Exactly solvable pieces for the mixed-spin (3/2, 1) Heisenberg model on a planar tiling (3³.6; 3.6³), J = (1/4, 1, 2/3)

Spins 3/2 (A sites) and 1 (B sites) sit on an infinite planar tiling with the polygons (3³.6; 3.6³) around its vertices. Its 2D cell has twelve sites (A1 to A6, B1 to B6), and A3(−1,0) is A3 shifted by (−1,0) cells. Each cell's 24 bonds form three symmetry classes:
class 1, J₁ = 1/4: A1–B1, A1–B2, A2–B2, A2–B6, A3–B3, A3–B4, A4–B1, A4–B6, A5–B4, A5–B5, A6–B3, A6–B5 (making hexagons)
class 2, J₂ = 1: A1–A3(−1,0), A1–A5(−1,1), A2–A3, A2–A6(−1,1), A4–A5, A4–A6(−1,0) (making hexagons)
class 3, J₃ = 2/3: B1–B2, B1–B6, B2–B6, B3–B4, B3–B5, B4–B5 (making triangles)
H = Σ J Sᵢ·Sⱼ counts each bond once, with ħ = 1. Bound the ground-state energy per site, e.

Decimal bounds are rounded outwards (lower ones down, upper ones up). Gaps and percentages come from the printed numbers.

Let cₖ be the mean of ⟨S·S⟩ over class k. The classes have 1, 1/2 and 1/2 bonds per site, so e = (1/4)c₁ + (1/2)c₂ + (1/3)c₃. An operator inequality on a small piece, averaged over its symmetry copies, constrains c₁, c₂ and c₃ in any state. Minimizing e under such constraints gives a lower bound. A piece's sites are numbered as listed, and a sum of spins shares its letter with its quantum number.

Single bonds allow −5/2 ≤ c₁ ≤ 3/2 for spins 1 and 3/2, −15/4 ≤ c₂ ≤ 9/4 for spins 3/2 and 3/2 and −2 ≤ c₃ ≤ 1 for spins 1 and 1, so e ≥ −19/6, with the optimum c = (−5/2, −15/4, −2).

Stars.
(a) On the two-arm star {B1, B2, B6}, K = S₂+S₃ and T = S₁+K give S₁·K = (1/2)T(T+1) − (1/2)K(K+1) − 1, with minimum −3 at (K, T) = (2, 1) (next −2 at (1, 0), then −1 at (1, 1) and (2, 2)). Its two bonds of class 3 give 2c₃ ≥ −3, which the last optimum's −4 violates.
(b) On the three-arm star {A1, B1, A3(−1,0), A5(−1,1)}, K = S₂+S₃+S₄ and T = S₁+K give S₁·K = (1/2)T(T+1) − (1/2)K(K+1) − 15/8, with minimum −15/2 at (K, T) = (4, 5/2) (next −6 at (3, 3/2), then −9/2 at (2, 1/2)). Its bonds 1–2 (class 1) and 1–3, 1–4 (class 2) give c₁ + 2c₂ ≥ −15/2, which the last optimum's −10 violates.
By (a) and (b), e = (1/6)(2c₃) + (1/4)(c₁ + 2c₂) ≥ −1/2 − 15/8 = −19/8, now at c = (−3/2, −3, −3/2).

Simplices.
(c) On the triangle {B1, B2, A1}, T = S₁+S₂+S₃ gives S₁·S₂ + S₁·S₃ + S₂·S₃ = (1/2)T(T+1) − 31/8, with minimum −7/2 at T = 1/2 (next −2 at 3/2, then 1/2 at 5/2). Its bonds 1–3, 2–3 (class 1) and 1–2 (class 3) give 2c₁ + c₃ ≥ −7/2, which the last optimum's −9/2 violates.
(d) On the triangle {B1, B2, B6}, T = S₁+S₂+S₃ gives S₁·S₂ + S₁·S₃ + S₂·S₃ = (1/2)T(T+1) − 3, with minimum −3 at T = 0 (next −2 at 1, then 0 at 2). Its three bonds of class 3 give 3c₃ ≥ −3, which the last optimum's −9/2 violates.
The new optimum also rests on a piece of an earlier kind.
(e) On the two-arm star {A1, A3(−1,0), A5(−1,1)}, K = S₂+S₃ and T = S₁+K give S₁·K = (1/2)T(T+1) − (1/2)K(K+1) − 15/8, with minimum −6 at (K, T) = (3, 3/2) (next −9/2 at (2, 1/2), then −7/2 at (3, 5/2)). Its two bonds of class 2 give 2c₂ ≥ −6, which the last optimum's −6 just meets.
By (e), (c) and (d), e = (1/4)(2c₂) + (1/8)(2c₁ + c₃) + (5/72)(3c₃) ≥ −3/2 − 7/16 − 5/24 = −103/48, now at c = (−5/4, −3, −1).

Complete multipartite pieces gain nothing, as c = (−5/4, −3, −1) still satisfies the one inequality kept for these pieces: 2c₁ + 2c₃ ≥ −7, from equal weights on the square {B1, B2, B6, A1} (opposite corners first).

Pieces with weighted inner bonds.
(f) On the braced square {B6, A1, B1, B2}, K = S₁+S₂, L = S₃+S₄ and T = K+L give 4K·L + 7S₃·S₄ = 2T(T+1) + (3/2)L(L+1) − 2K(K+1) − 14, with minimum −21 at (K, L, T) = (5/2, 1, 3/2) and (5/2, 2, 1/2) (next −17 at (3/2, 1, 1/2)). Its bonds 2–3, 2–4 (class 1) and 1–3, 1–4, 3–4 (class 3), counted with their weights, give 8c₁ + 15c₃ ≥ −21, which the last optimum's −25 violates.
(g) On the 5-site piece {A1, A3(−1,0), A5(−1,1), B1, B2}, K = S₄+S₅, L = S₂+S₃+K and T = S₁+L give 2S₁·L + 3S₄·S₅ = T(T+1) − L(L+1) + (3/2)K(K+1) − 39/4, with minimum −18 at (K, L, T) = (0, 3, 3/2) and (1, 4, 5/2) (next −15). Its bonds 1–4, 1–5 (class 1), 1–2, 1–3 (class 2) and 4–5 (class 3), counted with their weights, give 4c₁ + 4c₂ + 3c₃ ≥ −18, which the last optimum's −20 violates.
By (e), (f) and (g), e = (41/216)(2c₂) + (7/432)(8c₁ + 15c₃) + (13/432)(4c₁ + 4c₂ + 3c₃) ≥ −41/36 − 49/144 − 13/24 = −97/48, now at c = (−3/4, −3, −1).

Trial states give upper bounds.
Point the spins in a plane, with A1 at 0°, A2 at 120°, A3 at 300°, A4 at 240°, A5 at 60°, A6 at 180°, B1 at 120°, B2 at 240°, B3 at 60°, B4 at 180°, B5 at 300°, B6 at 0°, and turn them by 120° and 240° per cell along the two axes. Then c₁ = (3/2)cos 120°, c₂ = (9/4)cos 180° and c₃ = cos 120°, so e ≤ −71/48 < −1.4791.
Put A3, A5, A6, B2, B5 and B6 down and A1, A2, A4, B1, B3 and B4 up in every cell. Then 8 of 12, 6 of 6 and 4 of 6 bonds are antiparallel, so c = (−1/2, −9/4, −1/3) and e ≤ −49/36 < −1.3611.
On each antiparallel bond of class 2 or 3, with i up and j down, now apply exp(−2iθ SˣᵢSʸⱼ), and write s = sin θ, u = cos θ. These gates commute, and a partner of spin S shortens a site's mean spin by u^(2S). Summing 2S over a site's partners gives m = 6 (A1, A2, A3, A4, A5, A6), 4 (B1, B5) and 2 (B2, B3, B4, B6). With g = uᵐ⁻¹, a gated bond's ⟨S·S⟩ is multiplied by gᵢgⱼ + s(gᵢ + gⱼ), and any other's by u^(2S) for each partner that its ends don't share:
  c₁ = −u⁸ + (1/2)u¹⁰
  c₂ = −(9/4)u¹⁰ − (9/2)su⁵
  c₃ = 1/3 − (2/3)u⁴ − (2/3)su − (2/3)su³
At s = 0.18, c ≈ (−0.4525, −2.6543, −0.5231) and e ≤ −1.6146.
Or isolate the two-arm stars {A3(−1,0), A1, A2(−1,0)} and {A4, A5, A6(−1,0)} and the triangles {B1, B2, B6} and {B3, B4, B5}, repeated in every cell. Rotation-averaged ground states make all other bonds vanish. On {A3(−1,0), A1, A2(−1,0)}, the levels are those of (e). On {B1, B2, B6}, T = S₁+S₂+S₃ gives (2/3)(S₁·S₂ + S₁·S₃ + S₂·S₃) = (1/3)T(T+1) − 2, with minimum −2 at T = 0. So e ≤ (−2 × 6 − 2 × 2)/12 = −4/3 < −1.3333.

Each row keeps the pieces above it, except in the last column. Gaps run from the exact fractions above to the −1.6146 of the gated state, relative to its magnitude.
pieces added | inequalities kept for these pieces (the strongest for each left side) | e ≥ | gap | e ≥ from these and single bonds
single bonds | 6 | −3.1667 | 96% | −3.1667
stars | 9 | −2.3750 | 47% | −2.3750
simplices | 2 | −2.1459 | 33% | −2.5209
complete multipartite pieces | 1 | −2.1459 | 33% | −2.9167
pieces with weighted inner bonds | 39 | −2.0209 | 25% | −2.2084
The last column also rests on:
  4c₃ ≥ −4, from weights 2 (2–3) and 1 (1–2, 1–3) on the triangle {B1, B2, B6}
  for simplices, e = (1/2)c₂ + (1/8)(2c₁ + c₃) + (5/72)(3c₃) ≥ −15/8 − 7/16 − 5/24 = −121/48
  for complete multipartite pieces, e = (1/2)c₂ + (1/12)c₃ + (1/8)(2c₁ + 2c₃) ≥ −15/8 − 1/6 − 7/8 = −35/12
  for pieces with weighted inner bonds, e = (1/4)c₂ + (7/192)(4c₃) + (1/16)(4c₁ + 4c₂ + 3c₃) ≥ −15/16 − 7/48 − 9/8 = −53/24
Of the inequalities kept in all rows together, 42 aren't printed above, as no bound in the table needs them.

So −2.0209 ≤ e ≤ −1.6146. The gated state leaves slack 0.6914 in (e), 9.5335 in (f) and 4.0035 in (g). Multiplied by 41/216, 7/432 and 13/432, that is 32%, 38% and 30% of the gap of 0.4063. With e ≤ −1.6146, single bonds and the lettered inequalities force −2.141 ≤ c₁ ≤ 0.875; −3.000 ≤ c₂ ≤ −2.089; −1.000 ≤ c₃ ≤ 0.782.

Varying J₃ alone also uses:
  8c₁ + 8c₂ + 3c₃ ≥ −33, from weights 4 (1–2, 1–3, 1–4, 1–5) and 3 (4–5) on the 5-site piece {A1, A3(−1,0), A5(−1,1), B1, B2}
The bound is then a broken line:
J₃ | optimal c | e ≥
0 to 3/16 | (−3/2, −3, 1) | −15/8 + (1/2)J₃
3/16 to 2 | (−3/4, −3, −1) | −27/16 − (1/2)J₃